When does the finite-range well 1 − √r first bind in the s wave? Pointwise and averaged bounds

Take H = −∇² − g v(r) (ħ = 1, mass ½) in the continuum in three dimensions, with v(r) = 1 − √r for r < 1 and v = 0 beyond. Bound states with ℓ = 0 appear at g = g₁, g₂, …. Write the radial function at zero energy as f, and bound g₁ by iterating from f₀ = 1. Compare the start 1 − r²/3, and the case of ℓ = 1.

Bounds are rounded outwards (lower ones down, upper ones up), and Temple's parameter ρ is rounded down. Errors and gaps come from the printed numbers.

Let h = Gf be the bounded solution of −h″ − 2h′/r = v f on r ≤ 1 with h′(1) = −h(1), which joins on to the radial function 1/r outside. G has a positive kernel and eigenvalues 1/gⱼ, so g₁ lies between the extremes of f/Gf for any positive f (Collatz–Wielandt). Put fₙ₊₁ = Gfₙ.

v f₀ = 1 − √r
f₁ = 1/10 − r²/6 + 4r^(5/2)/35
f₀/f₁ has its minimum 1/(1/10) = 10 at r = 0, and has its maximum 1/(1/21) = 21 at r = 1.
v f₁ = 1/10 − √r/10 − r²/6 + 59r^(5/2)/210 − 4r³/35
f₂ = 299/37800 − r²/60 + 2r^(5/2)/175 + r⁴/120 − 118r^(9/2)/10395 + 2r⁵/525
f₁/f₂ has its minimum (1/10)/(299/37800) = 3780/299 ≈ 12.642 at r = 0, and has its maximum (1/21)/(4/1155) = 55/4 = 13.75 at r = 1.
v f₂ = 299/37800 − 299√r/37800 − r²/60 + 59r^(5/2)/2100 − 2r³/175 + r⁴/120 − 1637r^(9/2)/83160 + 788r⁵/51975 − 2r^(11/2)/525
f₃ = 227173/378378000 − 299r²/226800 + 299r^(5/2)/330750 + r⁴/1200 − 59r^(9/2)/51975 + r⁵/2625 − r⁶/5040 + 1637r^(13/2)/4054050 − 197r⁷/727650 + 8r^(15/2)/133875
f₂/f₃ has its minimum (299/37800)/(227173/378378000) = 2992990/227173 ≈ 13.175 at r = 0, and has its maximum (4/1155)/(3211/12370050) = 42840/3211 ≈ 13.342 at r = 1. Then f₄ is found in the same way, but not written out.

G is symmetric, so aᵢ₊ⱼ = ∫₀¹ r² v fᵢ fⱼ dr depends only on i + j, and each aₖ/aₖ₊₁ is a Rayleigh quotient above g₁.
a₀ = 1/3 − 2/7 = 1/21 ≈ 0.04761905
a₁ = 1/30 − 1/35 − 1/30 + 59/1155 − 2/105 = 4/1155 ≈ 0.003463203, a₀/a₁ = 55/4 = 13.75
a₂ = 3211/12370050 ≈ 0.0002595786, a₁/a₂ = 42840/3211 ≈ 13.34164
a₃ ≈ 0.000019529383, a₂/a₃ = 6405945/481951 ≈ 13.29169
a₄ ≈ 1.4700664×10⁻⁶, a₃/a₄ ≈ 13.28469

Temple's inequality needs a number ρ ≤ g₂. Here Tr G = ∫₀¹ r v dr = 1/10 = 0.1, so g₁ ≤ a₁/a₂ ≤ 13.35 gives g₂ ≥ 1/(1/10 − 1/13.35) ≥ 39.8. With ρ = 39.8, g₁ ≥ (ρaₖ₊₁ − aₖ)/(ρaₖ₊₂ − aₖ₊₁) if the numerator is positive, and k = 0 gives about 0.0902165/0.00686802. The row for fₙ gives the extremes of fₙ₋₁/fₙ, and then Temple's lower and Rayleigh's upper bound from the unrounded moments up to a₂ₙ, each pair with its relative gap.

iterate | least ratio | greatest | gap/g₁ | Temple | Rayleigh | gap/g₁
f₁ | 10.0 | 21.0 | 83% | 13.13 | 13.342 | 1.6%
f₂ | 12.64 | 13.75 | 8.4% | 13.2811 | 13.2847 | 0.027%
f₃ | 13.17 | 13.342 | 1.3% | 13.283447 | 13.283523 | 0.00057%
f₄ | 13.266 | 13.2917 | 0.19% | 13.2834953 | 13.28349703 | 0.000013%

A validated node count gives 13.28349643 < g₁ < 13.28349644, and g₂ ≈ 89.19. Measured from the middle of that interval, the last step divided the least ratio's error by 6.5 and Rayleigh's by 45. Knowing g₂ ≥ 89.1 would raise Temple's bound at f₂ to 13.283467, and cut its error from 0.018% to 0.00022%.

Starting instead from f₀ = 1 − r²/3:
v f₀ = 1 − √r − r²/3 + r^(5/2)/3
f₁ = 49/540 − r²/6 + 4r^(5/2)/35 + r⁴/60 − 4r^(9/2)/297
f₀/f₁ has its minimum 1/(49/540) = 540/49 ≈ 11.020 at r = 0, and has its maximum (2/3)/(16/385) = 385/24 ≈ 16.042 at r = 1.
v f₁ = 49/540 − 49√r/540 − r²/6 + 59r^(5/2)/210 − 4r³/35 + r⁴/60 − 179r^(9/2)/5940 + 4r⁵/297
f₂ = 38107/5405400 − 49r²/3240 + 7r^(5/2)/675 + r⁴/120 − 118r^(9/2)/10395 + 2r⁵/525 − r⁶/2520 + 179r^(13/2)/289575 − r⁷/4158
f₁/f₂ has its minimum (49/540)/(38107/5405400) = 490490/38107 ≈ 12.871 at r = 0, and has its maximum (16/385)/(29/9450) = 4320/319 ≈ 13.542 at r = 1.
a₀ = 1/3 − 2/7 − 2/15 + 4/33 + 1/63 − 2/135 = 76/2079 ≈ 0.03655604
a₁ = 733/269325 ≈ 0.002721619, a₀/a₁ = 108300/8063 ≈ 13.43173
a₂ ≈ 0.0002045726, a₁/a₂ ≈ 13.30393
So a₁/a₂ gives g₁ ≤ 13.304, an error of 0.15% instead of 0.44%, and f₁/f₂ lies between 12.87 and 13.55, a gap of 5.1% instead of 8.4%.

For ℓ = 1, the radial function is r f, −h″ − 4h′/r = v f with h′(1) = −3h(1), and aᵢ₊ⱼ = ∫₀¹ r⁴ v fᵢ fⱼ dr. From f₀ = 1:
v f₀ = 1 − √r
f₁ = 1/30 − r²/10 + 4r^(5/2)/55
f₀/f₁ has its minimum 1/(1/30) = 30 at r = 0, and has its maximum 1/(1/165) = 165 at r = 1.
v f₁ = 1/30 − √r/30 − r²/10 + 19r^(5/2)/110 − 4r³/55
f₂ = 43/59400 − r²/300 + 2r^(5/2)/825 + r⁴/280 − 38r^(9/2)/7425 + r⁵/550
f₁/f₂ has its minimum (1/30)/(43/59400) = 1980/43 ≈ 46.047 at r = 0, and has its maximum (1/165)/(1/11550) = 70 at r = 1.
a₀ = 1/5 − 2/11 = 1/55 ≈ 0.01818182
a₁ = 1/150 − 1/165 − 1/70 + 19/825 − 1/110 = 1/3850 ≈ 0.0002597403, a₀/a₁ = 70
a₂ = 17/4023250 ≈ 4.225440×10⁻⁶, a₁/a₂ = 1045/17 ≈ 61.47059
a₃ ≈ 7.1056081×10⁻⁸, a₂/a₃ = 3431025/57697 ≈ 59.46626
a₄ ≈ 1.2067122×10⁻⁹, a₃/a₄ ≈ 58.88403
Tr G² = 1/2970 ≈ 0.00033670 and g₁ ≤ a₁/a₂ ≤ 61.48 allow ρ = 117. Temple's quotient at f₂ is about (4.08812×10⁻⁶)/(7.01293×10⁻⁸), so the moments give 58.29 ≤ g₁ ≤ 58.89, while f₁/f₂ lies between 46.0 and 70.0. These gaps are 1.0% and 41% of the node count's g₁ ≈ 58.61.